The vertical singlet–triplet gap of chlorocarbene, by partitioning

Chlorocarbene, HCCl, lies in the yz plane, with z pointing from C to Cl and H on the +y side. It has C–H = 1.12 Å, C–Cl = 1.71 Å and ∠HCCl = 102°. Ĥ is the Coulomb Hamiltonian of 12 electrons (12 more are frozen) in 9 orbitals: 6a′² 7a′² 8a′² 9a′² 2a″² 10a′² of Hartree–Fock (RHF) in cc-pVDZ, and the 3 virtual combinations closest to the STO-3G space. Its rounded integrals define a finite-basis problem, not the continuum one. Energies are in mEh, with totals counted from E(RHF) = −497.827 Eh. The Fock levels are 6a′ −1174 (76% on Cl), 7a′ −846 (46% on C), 8a′ −602 (48% on Cl), 9a′ −515 (70% on Cl), 2a″ −508 (91% on Cl), 10a′ −386 (60% on C), 3a″ 135 (91% on C), 11a′ 370 (61% on C) and 12a′ 564 (53% on H). Percentages are uncertified weights of orbitals on atoms and, below, of vectors in excitations i → a of the RHF determinant (only the largest are listed). The active orbitals are then relaxed to minimize the mean energy of the two states below (CASSCF), and keep their names.

Bound G = E(triplet) − E(singlet) between the lowest states of each spin in these orbitals (labels in Cs), from growing sets of perturbatively selected configurations. Bounds are rounded outwards. Widths are taken from the printed bounds; other table entries, intermediate steps and diagnostics use unrounded values.

As an exception, the bounds on G come from the printed bounds on the two energies. The Ritz bound U is rounded up.

Each set starts from the heaviest configuration in its spin's lowest state, as found by an untimed diagonalization. The kept configurations give a Ritz bound U, with residual r. Replacing Ĥ's block among the others by anything smaller gives a lower bound, as a small Schur complement. Two choices are a flat floor q, and a scaled diagonal U + κ(D − U), with D each configuration's mean energy. The best q and κ are found from that whole block, and proved by Cholesky factorizations. For small r, the scaled bound is usually about U − e₂/κ, where e₂ = Σr²/(D − U) is the second-order correction.

The singlet (1316 ¹A′ states) starts from RHF's occupations. Its largest second-order terms are 6.99 (8a′ 2a″ → 3a″ 11a′), 4.56 (9a′ 2a″ → 3a″ 11a′) and 4.05 (10a′² → 3a″²). With a residual norm of 308.66 and q = 134, the flat bound is 68.10 − √(65.90² + 308.66²) ≈ −247.6.
kept | ms | U | ‖r‖ | q | flat bound | e₂ | κ | scaled bound | state that limits κ
1 | 1500 | 2.2 | 309 | 134 | −247.6 | 72.4 | 0.33 | −152.8 | 71% 10a′² → 3a″²
6 | 1600 | −11.8 | 282 | 219 | −203.6 | 53.9 | 0.40 | −126.1 | 45% 9a′ 10a′ → 3a″²
24 | 1400 | −43.9 | 200 | 320 | −148.7 | 22.9 | 0.51 | −88.2 | 19% 9a′² → 3a″²
87 | 1200 | −63.4 | 99.2 | 586 | −82.4 | 4.05 | 0.56 | −71.7 | 8.8% 8a′ 2a″² 10a′ → 3a″² 12a′²
242 | 1200 | −66.4 | 59.7 | 695 | −72.0 | 1.22 | 0.57 | −68.8 | 11% 8a′ 2a″² 10a′ → 3a″² 12a′²
592 | 2200 | −67.71 | 25.3 | 829 | −68.58 | 0.180 | 0.60 | −68.04 | 8.4% 8a′ 9a′ 2a″² 10a′ → 3a″² 11a′ 12a′²
With 242 kept, the scaled bound is 0.89 under the uncertified −67.913, and the flat one 4.1. Plain U − e₂ is no bound: with 6 kept it gives −65.7, above that −67.913.

The triplet (1722 ³A″ states) starts from 10a′ → 3a″. Its largest second-order terms are 31.5 (9a′ → 3a″), 11.9 (8a′ → 3a″) and 10.8 (8a′ 9a′ → 3a″ 11a′). With a residual norm of 336.55 and q = 131, the flat bound is 85.57 − √(45.43² + 336.55²) ≈ −254.1.
kept | ms | U | ‖r‖ | q | flat bound | e₂ | κ | scaled bound | state that limits κ
1 | 2900 | 40.2 | 337 | 131 | −254.1 | 133 | 0.28 | −175.5 | 78% 9a′ → 3a″
6 | 3400 | 3.3 | 277 | 265 | −186.2 | 52.8 | 0.38 | −122.6 | 56% 2a″ 10a′ → 3a″²
30 | 3100 | −20.3 | 224 | 358 | −135.5 | 28.5 | 0.50 | −75.4 | 15% 7a′ 2a″ → 3a″²
106 | 3200 | −38.7 | 151 | 377 | −104.5 | 11.2 | 0.51 | −62.8 | 14% 7a′ 2a″ → 3a″²
306 | 3400 | −49.3 | 68.1 | 393 | −64.6 | 1.64 | 0.58 | −52.5 | 12% 8a′ 9a′² 2a″ → 3a″² 11a′ 12a′
777 | 5100 | −50.97 | 27.4 | 994 | −51.81 | 0.208 | 0.62 | −51.33 | 7.0% 8a′ 9a′ 2a″ 10a′ → 3a″² 12a′²
With 306 kept, the scaled bound is 1.3 under the uncertified −51.201, and the flat one 13. Plain U − e₂ is no bound: with 6 kept it gives −49.5, above that −51.201. Ignoring the signs outside the kept 306, as Gershgorin's discs do, would cut κ from 0.58 to −0.74.

Factorizations show that no other symmetry of either spin in this space falls below its bound. Row by row, with the better lower bound, G lies in [−177.7, 193.0], [−110.8, 129.4], [−31.5, 67.9], [0.6, 33.0], [13.9, 19.5] and [16.38, 17.07]. The last is [0.445, 0.465] eV, with a width of 4.1% of the uncertified |G| = 16.71 mEh. In this space the singlet is lower, as row 4 is the first to show.

Varying ∠HCCl, with new orbitals and about 45% kept:
∠HCCl | singlet | energy | triplet | energy | G
90° | ¹A′, 93% RHF's occupations | [−62.23, −61.84] | ³A″, 83% 10a′ → 3a″ | [−32.71, −32.21] | [29.13, 30.02]
102° | ¹A′, 93% RHF's occupations | [−68.04, −67.71] | ³A″, 87% 10a′ → 3a″ | [−51.33, −50.97] | [16.38, 17.07]
110° | ¹A′, 92% RHF's occupations | [−65.83, −65.55] | ³A″, 88% 10a′ → 3a″ | [−58.79, −58.49] | [6.76, 7.34]
130° | ¹A′, 91% RHF's occupations | [−44.16, −43.92] | ³A″, 91% 10a′ → 3a″ | [−63.31, −63.06] | [−19.39, −18.90]
150° | ¹A′, 86% RHF's occupations | [−8.34, −8.11] | ³A″, 92% 10a′ → 3a″ | [−53.15, −52.94] | [−45.04, −44.60]
170° | ¹A′, 62% RHF's occupations | [22.782, 22.863] | ³A″, 92% 10a′ → 3a″ | [−39.558, −39.484] | [−62.421, −62.266]

So G falls at each step from 90° to 170°, and it has opposite signs at 110° and 130°.